Extinction rate of branching run-and-tumble particles

Each site of an infinite chain is empty (0) or holds a particle (moving right, R, or left, L). Strings of adjacent sites change as follows:
R → 0 and L → 0 at rate 1 each
R0 → 0R and 0L → L0 at rate 1.5 each
R → L and L → R at rate 1 each
R0 → RR and 0L → LL at rate 0.5 each
Bound the gap α above the empty state: the supremum of the rates at which the mean particle number decays exponentially from every finite start.

Bounds are rounded outwards (lower ones down, upper ones up). Percentages come from the printed bounds.

Let [w] count the occurrences of a pattern w, with * for any site, and let a prime denote the expected rate of change. Empty sites can be eliminated, as in [R0] = [R] − [RL] − [RR]. Then
[L]′ = −1.5[L] + [R] − 0.5[LL] − 0.5[RL]
[R]′ = [L] − 1.5[R] − 0.5[RL] − 0.5[RR]
[LL]′ = 0.5[L] − 6[LL] + [LR] + 0.5[RL] + 2[L*L] − 0.5[LLL] − 2[LRL] + 1.5[RLL]
[LR]′ = [LL] − 7[LR] + [RR] + 1.5[LLR] + 1.5[LRL] + 1.5[LRR] + 1.5[RLR]
[RL]′ = [LL] − 4[RL] + [RR] + 4[R*L] − 4[RLL] − 4[RRL]
[RR]′ = 0.5[R] + [LR] + 0.5[RL] − 6[RR] + 2[R*R] − 2[RLR] + 1.5[RRL] − 0.5[RRR]

Lower bounds. These equations need not close. It is enough to find a combination F, at least a multiple of the particle number, with F′ ≤ −γF in every finite configuration; then α ≥ γ.
- F = [L] + [R] has F′ = −0.5[L] − 0.5[R] − 0.5[LL] − [RL] − 0.5[RR]. On the configurations R, L, RR, RL, LR, LL, −F′/F is 0.50, 0.50, 0.75, 1.00, 0.50, 0.75. In general −F′ − 0.5F = 0.5[RR] + [RL] + 0.5[LL] ≥ 0, so α ≥ 0.5.
- F = 100[L] + 100[R] − 16[LL] − 5[LR] − 34[RL] − 16[RR] = 77[R] + 84[L] + 5[0R] + 16[0L] + 18[R0] + 7[RR] has F′ = −58[L] − 58[R] + 7[LL] + 3[LR] + 20[RL] + 7[RR] − 32[L*L] + 8[LLL] − 7.5[LLR] + 24.5[LRL] − 7.5[LRR] − 136[R*L] − 32[R*R] + 112[RLL] + 24.5[RLR] + 112[RRL] + 8[RRR]. On the configurations R, L, RR, RL, LR, LL, −F′/F is 0.58, 0.58, 0.59, 0.58, 0.58, 0.59. In general −F′ − 0.57F = 4.12[RR] + 1.38[RL] + 1.85[LR] + 4.12[LL] + [0R0] + [0L0] + 32[R0R] + 136[R0L] + 23[RRR] + 23[RRL] + 6.5[RLR] + 23[RLL] + 32[L0L] + 6.5[LRR] + 6.5[LRL] + 6.5[LLR] + 23[LLL] ≥ 0, so α ≥ 0.57.

Upper bounds. Ending the process once its particles span more than 2 sites only speeds the decay. The shapes R, L, RR, RL, LR, LL then have the generator G = [[−2.5,1,0.5,0,0,0], [1,−2.5,0,0,0,0.5], [2,0,−6,1,1,0], [1,1,1,−4,0,1], [1,1,1,0,−8,1], [0,2,0,1,1,−6]]. The vector f = (20, 20, 15, 24, 10, 15) has −Gf = (22.5, 22.5, 16, 26, 10, 16) ≤ 1.13f, so α ≤ 1.13. Widths 1, 2, 3, 5, 7 with f optimized give 1.50, 1.12, 0.910, 0.740, 0.675 (the last in 2 s).

An F with F′ ≥ −γF likewise gives α ≤ γ. Linear programs over the patterns up to each length, verified in integers, give:
length | α ≥ | α ≤ | seconds
1 | 0.500 | 1.00 | 0.2
2 | 0.582 | 0.871 | 0.2
3 | 0.604 | 0.787 | 0.3
4 | 0.611 | 0.732 | 0.7
5 | 0.613 | 0.694 | 7

So 0.613 ≤ α ≤ 0.675, a width of 9.2% of the upper bound. Counts of single sites reach 74% of the upper bound.